Barta bounds for the odd (1,2) level of charges 5 and 3 in a plane at R = 5

An electron in ℝ² has H = −½Δ − 5/r_A − 3/r_B in atomic units, with A and B fixed 5 apart. With ξ = (r_A+r_B)/5 and η = (r_B−r_A)/5, the odd (1,2) state is y f(ξ)g(η), y being the coordinate across the axis, where f has one node and g has 2 nodes. We enclose its energy E without any integral.

Bounds are rounded outwards (lower ones down, upper ones up). Gaps come from the printed bounds.

For E = −(2/25)p², 2r_Ar_B(H−E) acts on fg as the sum of
X = −(ξ²−1)∂² − 3ξ∂ + p²(ξ²−1) − 40ξ and Y = −(1−η²)∂² + 3η∂ + p²(1−η²) − 10η.
X's second eigenvalue α and Y's third β grow with p and cancel at this level, so α + β ≥ 0 at some p proves E ≥ −(2/25)p². Barta's inequality, applied between the nodes, keeps them within the ranges of Xf/f and Yg/g for trial functions with the right numbers of nodes. These ratios have poles unless Xf and Yg vanish at the nodes.

From below, take p = 4.365, t = (ξ−1)/(ξ+1) in [0,1), and f = (ξ+1)^(3.082) e^(−4.365ξ)h(t). Then Xf/f has the term (8.73×4.582 − 40)ξ ≥ 0.00086, and the rest is −31.5289 − 11.0397t − [t(1−t)²h″ + (1.5 − 13.296t − 5.664t²)h′]/h. Put h = (t−0.1115)exp(∫v dt) with v = ℓ + (t−0.1115)(−0.052), where ℓ ≈ 0.3006 has the least degree that makes Xf vanish at 0.1115. That makes the rest
−18.5356 − 0.0262t + 0.3505t² − 0.2989t³ + 0.0373t⁴ − 0.0027t⁵,
whose turning and end values are −18.5356 at t = 0, −18.5361 at 0.04, −18.4698 at 0.86 and −18.4755 at 1. Adding the ξ term's 0.00086, α ≥ −18.536.
Put g = (η+0.006)(η−0.826)exp(∫v dη) with v = ℓ + (η+0.006)(η−0.826)(−0.879 − 0.475η), where ℓ ≈ 1.2038 + 1.8086η has the least degree that makes Yg vanish at −0.006 and 0.826. Then Yg/g = 19.0532 − 10η − 19.0532η² − (1−η²)(3.9913 + 5.1384η + 3.8020η² − 3.6263η³ − 2.1655η⁴ + 0.4650η⁵ + 0.2256η⁶) + 3η(1.2081 + 2.5317η − 0.4895η² − 0.475η³) − (−3.7663 − 10.5182η − 10.5760η² + 2.737η³ + 1.9η⁴), the last bracket coming from differentiating the factor (η+0.006)(η−0.826). That is
18.8282 − 0.9957η − 0.6926η² + 4.5592η³ + 2.6425η⁴ − 4.0913η⁵ − 2.3912η⁶ + 0.4650η⁷ + 0.2256η⁸,
whose turning and end values are 18.6754 at η = −1, 18.5790 at −0.84, 18.9763 at −0.25, 18.5994 at 0.31, 19.1739 at 0.81 and 18.5496 at 1. So β ≥ 18.549, α + β ≥ 0.013, and E ≥ −(2/25)(4.365)² ≥ −1.5243. Here and below, coefficients are shown rounded, but each step and value uses the exact ones.

From above, take p = 4.33, and f = (ξ+1)^(3.11) e^(−4.33ξ)h(t). Then Xf/f has the term (8.66×4.61 − 40)ξ ≤ −0.0774, and the rest is −31.5976 − 11.2271t − [t(1−t)²h″ + (1.5 − 13.1t − 5.72t²)h′]/h. Put h = (t−0.113)exp(∫v dt) with v = ℓ + (t−0.113)(−0.07), where ℓ ≈ 0.3000 has the least degree that makes Xf vanish at 0.113. That makes the rest
−18.7851 − 0.1215t + 0.0568t² − 0.3763t³ + 0.0529t⁴ − 0.0049t⁵,
which runs from −18.7851 at t = 0 to −19.1780 at 1. Adding the ξ term's −0.0774, α ≤ −18.862.
Put g = (η+0.06)(η−0.82)exp(∫v dη) with v = ℓ + (η+0.06)(η−0.82)(−0.91 − 0.57η), where ℓ ≈ 1.1532 + 1.7866η has the least degree that makes Yg vanish at −0.06 and 0.82. Then Yg/g = 18.7489 − 10η − 18.7489η² − (1−η²)(3.9414 + 5.0513η + 3.4287η² − 3.7556η³ − 2.6297η⁴ + 0.5436η⁵ + 0.3249η⁶) + 3η(1.1980 + 2.5062η − 0.4768η² − 0.57η³) − (−3.6389 − 10.1021η − 10.8095η² + 2.7736η³ + 2.28η⁴)
= 18.4464 − 1.3552η + 0.0919η² + 4.6029η³ + 2.0684η⁴ − 4.2992η⁵ − 2.9546η⁶ + 0.5436η⁷ + 0.3249η⁸,
whose turning and end values are 18.4849 at η = −1, 18.7943 at −0.43, 18.1765 at 0.31, 18.6371 at 0.75 and 17.4691 at 1. So β ≤ 18.795, α + β ≤ −0.067, and E ≤ −(2/25)(4.33)² ≤ −1.499.

At p = 4.365, α's floor −18.536 becomes −33.77 with the node 0.1115 at 0.1015, −20.79 with the node 0.1115 at 0.1215 and −18.548 without the coefficient −0.052. At p = 4.365, β's floor 18.549 becomes 18.00 with the node −0.006 at −0.056, 17.90 with the node −0.006 at 0.044, 10.72 with the node 0.826 at 0.776, 11.80 with the node 0.826 at 0.876, 13.88 without the coefficient −0.879 and 17.63 without the coefficient −0.475. Without (ξ+1)^(3.082), Xf/f would fall like −26.905ξ and give no bound.

Tuning p, the nodes and the polynomials in the two exponents, of the listed degrees in t and η, gives these bounds on E. It starts from a fit to the finite-difference results below. The slack is how far the floors lie under α and β at the true p.
degrees | lower | upper | gap/(−E) | slack under α, β | time
1, 2 | −1.546 | −1.458 | 5.8% | 0.02, 0.6 | 0.1 s
1, 3 | −1.532 | −1.478 | 3.6% | 0.02, 0.3 | 0.3 s
2, 4 | −1.522 | −1.511 | 0.73% | 0.003, 0.1 | 0.1 s
2, 5 | −1.5186 | −1.5146 | 0.26% | 0.003, 0.03 | 0.1 s
3, 6 | −1.5178 | −1.5162 | 0.11% | 1×10⁻⁵, 0.02 | 0.1 s
4, 8 | −1.51700 | −1.51678 | 0.015% | 2×10⁻⁶, 0.002 | 0.2 s
5, 10 | −1.516892 | −1.516863 | 0.0019% | <10⁻⁶, 0.0003 | 0.2 s

Finite differences, uncertified, give E ≈ −1.51688 and α = −β ≈ −18.65, with f vanishing at t ≈ 0.112 and g vanishing at η ≈ −0.020 and 0.825.